An acceptor in a spherical valence band under uniaxial strain

The Luttinger parameters are γ₁ = 1 and γ₂ = γ₃ = 0.2. With spin-3/2 matrices J, in effective atomic units, H = 0.75p² − 0.2(p·J)² + 0.25J_z² − 1/r. Enclose E, the lowest level with F_z = L_z + J_z = 5/2 and odd parity, in the 3D continuum.

Bounds are rounded outwards (lower ones down, upper ones up). Gaps and percentages come from the printed numbers.

The bands' inverse masses are 0.6 and 1.4. At p = 0 the states J_z = 3/2, 1/2, −1/2, −3/2 have energies 0.5625, 0.0625, 0.0625 and 0.5625, so the lowest edge is E₀ = 0.0625. The kinetic energy is ½p·Gp for a 12×12 matrix G, whose symmetric choice has eigenvalues 0.2 (×4), 1.2 (×6) and 2 (×2). The momenta commute, so 0.4iε_abc J_c can be added to G_ab for free, which makes them 0.6 (×10) and 3 (×2).

The kinetic energy is at least 0.3p², and the sector's lowest Coulomb level has n = 2, so E ≥ −1/(2·0.6·2²) + 0.0625 ≥ −0.14584. From above, the trial function r e^(−λr) with nℓ, m, spin = 2p, 1, 3/2 has ⟨H⟩ = 0.54λ² − 0.5λ + 0.5625, and λ = 0.46 gives E ≤ 0.44677.

To prove E ≥ ε, show that H − ε has no negative eigenvalue. For a share t of the kinetic energy, write H − ε = [t(p² + λ²)/2 − 1/r] + W. The bracket is diagonal in the Sturmians, which are Coulomb functions with the common exponent λ and ⟨1/r⟩ = 1. Its entries are tλn − 1, with n = radial nodes + ℓ + 1, so only the first few are negative. W is a sum of squares ‖Xψ‖². Projecting each Xψ on a few Sturmians can only lower it, and leaves a finite matrix (Bazley–Fox).

Take t = 0.59, λ = 0.7 and ε = −0.08206, so that W = ½p·(G − 0.59)p + diag(0.50001, 0.00001, 0.00001, 0.50001). Drop the last term, which is positive. Let c₁ to c₆ be ψ's coefficients on (nℓ, m, spin) = (2p, 1, 3/2), (3p, 1, 3/2), (4p, 1, 3/2), (4f, 3, −1/2), (4f, 2, 1/2), (4f, 1, 3/2). The bracket is nonnegative on all others, and on these it gives
  −0.174c₁² + 0.239c₂² + 0.652c₃² + 0.652c₄² + 0.652c₅² + 0.652c₆².
Projected on n ≤ 3, the term in p·(G − t)p adds
  0.2862(c₁ + 0.004076c₂ − 0.3136c₃ + (45√3/92)c₄ − (45√2/92)c₅ + (9√15/92)c₆)²
  + 0.003495(c₂ + (√10/5)c₃ − (8√3/49)c₄ + (8√2/49)c₅ − (8√15/245)c₆)²
  + 0.001750(c₃)²
  + 0.009536(c₄ − 0.3670c₅ + (8√5/89)c₆)²
  + 0.006823(c₅ − 0.1263c₆)²
  + 0.005613(c₆)².
The sum has the diagonal 0.112, 0.242, 0.683, 0.867, 0.797, 0.699. Eliminating c₆ down to c₁ gives the pivots 0.699, 0.789, 0.822, 0.673, 0.242, 0.0028. With no negative pivots, E ≥ −0.08206.

Now every square is projected on n ≤ N + 1 and ℓ ≤ max ℓ + 1. The upper bound is Rayleigh–Ritz's on n ≤ N, with its own λ, and both are checked in interval arithmetic.
N | max ℓ | functions | λ | t | lower | upper | gap/binding | seconds, given λ
2 | 1 | 1 | 0.5 | 0.56 | −0.008 | 0.45 | 12 | 0.09
3 | 2 | 2 | 0.4 | 0.59 | 0.009 | 0.45 | 12 | 0.08
4 | 3 | 6 | 0.4 | 0.52 | 0.0203 | 0.02581 | 0.15 | 0.09
6 | 5 | 18 | 0.4 | 0.46 | 0.025043 | 0.025225 | 0.0049 | 0.08
8 | 6 | 34 | 0.4 | 0.46 | 0.0251202 | 0.025144 | 6.4e-4 | 0.1
11 | 7 | 74 | 0.5 | 0.29 | 0.02512781 | 0.02512918 | 3.7e-5 | 0.1
15 | 8 | 122 | 0.6 | 0.2 | 0.02512861 | 0.02512895 | 9.1e-6 | 0.2
21 | 9 | 242 | 0.6 | 0.2 | 0.025128741 | 0.025128758 | 4.5e-7 | 0.3
The binding energy obeys 0.037371242 ≤ E₀ − E ≤ 0.037371259, and relative gaps use its lower end. The earlier lower bounds fall short of the best upper one by 457% (heaviest mass) and 287% (the worked projection).

Keeping only the lowest angular momenta, at N = 11 and the same λ, with t searched afresh:
max ℓ | its weight in ψ at N = 21 (uncertified) | lower | upper
1 | 0.0017 | 0.002 | 0.45
3 | 0.9863 | 0.0187 | 0.02577
5 | 0.0119 | 0.025079 | 0.025142

The best Ritz function's moments (uncertified), with the first trial's in brackets, are ⟨1/r⟩ ≈ 0.0770 (0.230), ⟨r⟩ ≈ 14.8 (5.43), ⟨p²⟩ ≈ 0.0953 (0.212), ⟨J_z⟩ ≈ −0.496 (1.50) and ⟨J_z²⟩ ≈ 0.254 (2.25).

Other levels, bounded the same way:
sector | level | lower | upper | level − E ≥ | ≤
F_z = 3/2, even | 1 | −0.08337 | −0.08299 | −0.10850 | −0.10811
F_z = 1/2, even | 1 | −0.503878 | −0.503822 | −0.529007 | −0.528950
F_z = 3/2, odd | 1 | −0.085769 | −0.085767 | −0.110898 | −0.110895

The sector's lowest level of H + gJ_z² is concave in g, and its slope is the mean ⟨J_z²⟩. So the chords between lower bounds at ±g and E ≤ 0.025128758 enclose that mean.
g | lower at g | lower at −g | mean ≥ | ≤
0.07 | 0.042859713 | 0.007144374 | 0.2532 | 0.2570
0.007 | 0.026908855 | 0.023346428 | 0.25429 | 0.25462
0.0008 | 0.025332289 | 0.024925164 | 0.254413 | 0.254493